Grand potential of free fermions on the bow-tie lattice with two types of bond at T = 1/2

The infinite bow-tie lattice has sites A and B in each cell (r₁,r₂). With a bare letter meaning cell 0, the bonds of type 1 are the translates of A–A(1,0), A–B and A–B(0,−1); those of type 2 are the translates of A–B(−1,0) and A–B(−1,−1). Spinless fermions hop with the one-particle matrix h, whose elements are −3 on type 1 and −1 on type 2, with site energies 1 on A and −1 on B measured from the chemical potential. With Boltzmann's constant 1, bound W = −T ln 2 − Ω, where Ω is the grand potential per site.

Bounds are rounded outwards (lower ones down, upper ones up), and the gaps between them come from the printed numbers.

Over h's eigenvalues ε, Ω = ⟨ε⟩/2 − T⟨ln 2cosh(ε/2T)⟩. So W is the mean of g(x) = (1/2) ln cosh(√x) over the spectrum of x = h². As a sum of T ln(1 + x/ν²) over Matsubara frequencies ν, g has derivatives of alternating sign. The absolute entries of h map the site weights (3, 2) to (37, 26), at most 13 times as much, so x ≤ 169.

Summing the squares in a row of hᵏ gives the diagonal of h²ᵏ.
At A, h²: 4×3² + 3×1² = 39; h⁴: 39² + 2×10² + 6×9² + 8×3² = 2279; h⁶: 2×204² + 2×153² + 2×67² + 4×57² + 4×33² + 6×27² + 2×26² + 2×19² + 4×18² + 6×9² + 3×3² = 164637.
At B, h²: 2×3² + 3×1² = 21; h⁴: 21² + 2×10² + 4×9² + 2×6² + 8×3² = 1109; h⁶: 2×153² + 2×67² + 2×66² + 57² + 8×33² + 2×28² + 4×27² + 2×19² + 2×18² + 8×9² + 2×3² = 82989.

For k = 0, 1, …, the moments mₖ = ⟨xᵏ⟩ begin 1, 30, 1694, 123813, 10560030, 996390135, 100579108853, 10627492885620. The means of (169 − x)xᵏ begin 139, 3376, 162473, 10364367, 788254935, 67810823962.

A Gauss, Radau or Lobatto rule replaces the spectrum by a few weighted nodes with the same moments up to order K, fixing none, one or both ends of x's range as nodes. The others are the roots of a polynomial that is orthogonal under the weight which vanishes at those ends. The rule integrates a Hermite interpolant of g, whose remainder has one sign, so rules with a node at 0 give lower bounds and the others upper bounds.
K = 1: Lobatto gives (139/169) g(0) + (30/169) g(169), so W ≥ 1.092.
   Gauss gives g(30), so W ≤ 2.393.
K = 2: Radau gives (397/847) g(0) + (450/847) g(847/15), so W ≥ 1.812.
   Radau gives 0.9605 g(3376/139) + 0.03947 g(169) ≈ 2.034 + 0.243, so W ≤ 2.277.
K = 3: Lobatto gives 0.40740 g(0) + 0.58035 g(48.13) + 0.012249 g(169) ≈ 0 + 1.812 + 0.075, so W ≥ 1.887.
   Gauss, from the roots of 794x² − 72993x + 844754, gives 0.74648 g(13.579) + 0.25352 g(78.352) ≈ 1.1169 + 1.0342, so W ≤ 2.152.
K = 4: Radau, from the roots of x² − 126.737x + 3029.32, gives 0.30410 g(0) + 0.57241 g(31.964) + 0.12349 g(94.773) ≈ 0 + 1.420 + 0.558, so W ≥ 1.978.
   Radau, from the roots of x² − 79.752x + 768.13, gives 0.67993 g(11.206) + 0.31568 g(68.546) + 0.004389 g(169) ≈ 0.9028 + 1.1974 + 0.0270, so W ≤ 2.128.

Gaps are relative to the last row's midpoint, W ≈ 2.06, and some odd K are skipped.
K | W ≥ | W ≤ | gap/W
5 | 1.996 | 2.093 | 4.7%
6 | 2.026 | 2.086 | 2.9%
7 | 2.032 | 2.073 | 2.0%
8 | 2.043 | 2.070 | 1.3%
10 | 2.051 | 2.064 | 0.63%
12 | 2.0549 | 2.0608 | 0.29%
14 | 2.0564 | 2.0594 | 0.15%
16 | 2.0571 | 2.0587 | 0.078%
18 | 2.05757 | 2.05831 | 0.036%
20 | 2.05776 | 2.05815 | 0.019%
These rules and 20 exact moments took 0.2 s. The high-temperature series begins 15/2 − 847/12 + 13757/10 − 5984017/168 ≈ −34307, with growing terms. Over a range of T, K = 8 gives:
T | W ≥ | W ≤
2 | 1.325552 | 1.325621
1 | 1.7666 | 1.7707
1/2 | 2.043 | 2.070
1/4 | 2.188 | 2.240
1/8 | 2.260 | 2.327

The derivatives of ½√x tanh(√x/2T) and of √x alternate too. At K = 20, the first gives the energy −2.3718 ≤ ⟨H − μN⟩ ≤ −2.3695 per site, hence for the entropy s = (⟨H − μN⟩ − Ω)/T, 0.0650 ≤ s ≤ 0.0705. The second gives −2.394 ≤ Ω ≤ −2.381 at T = 0.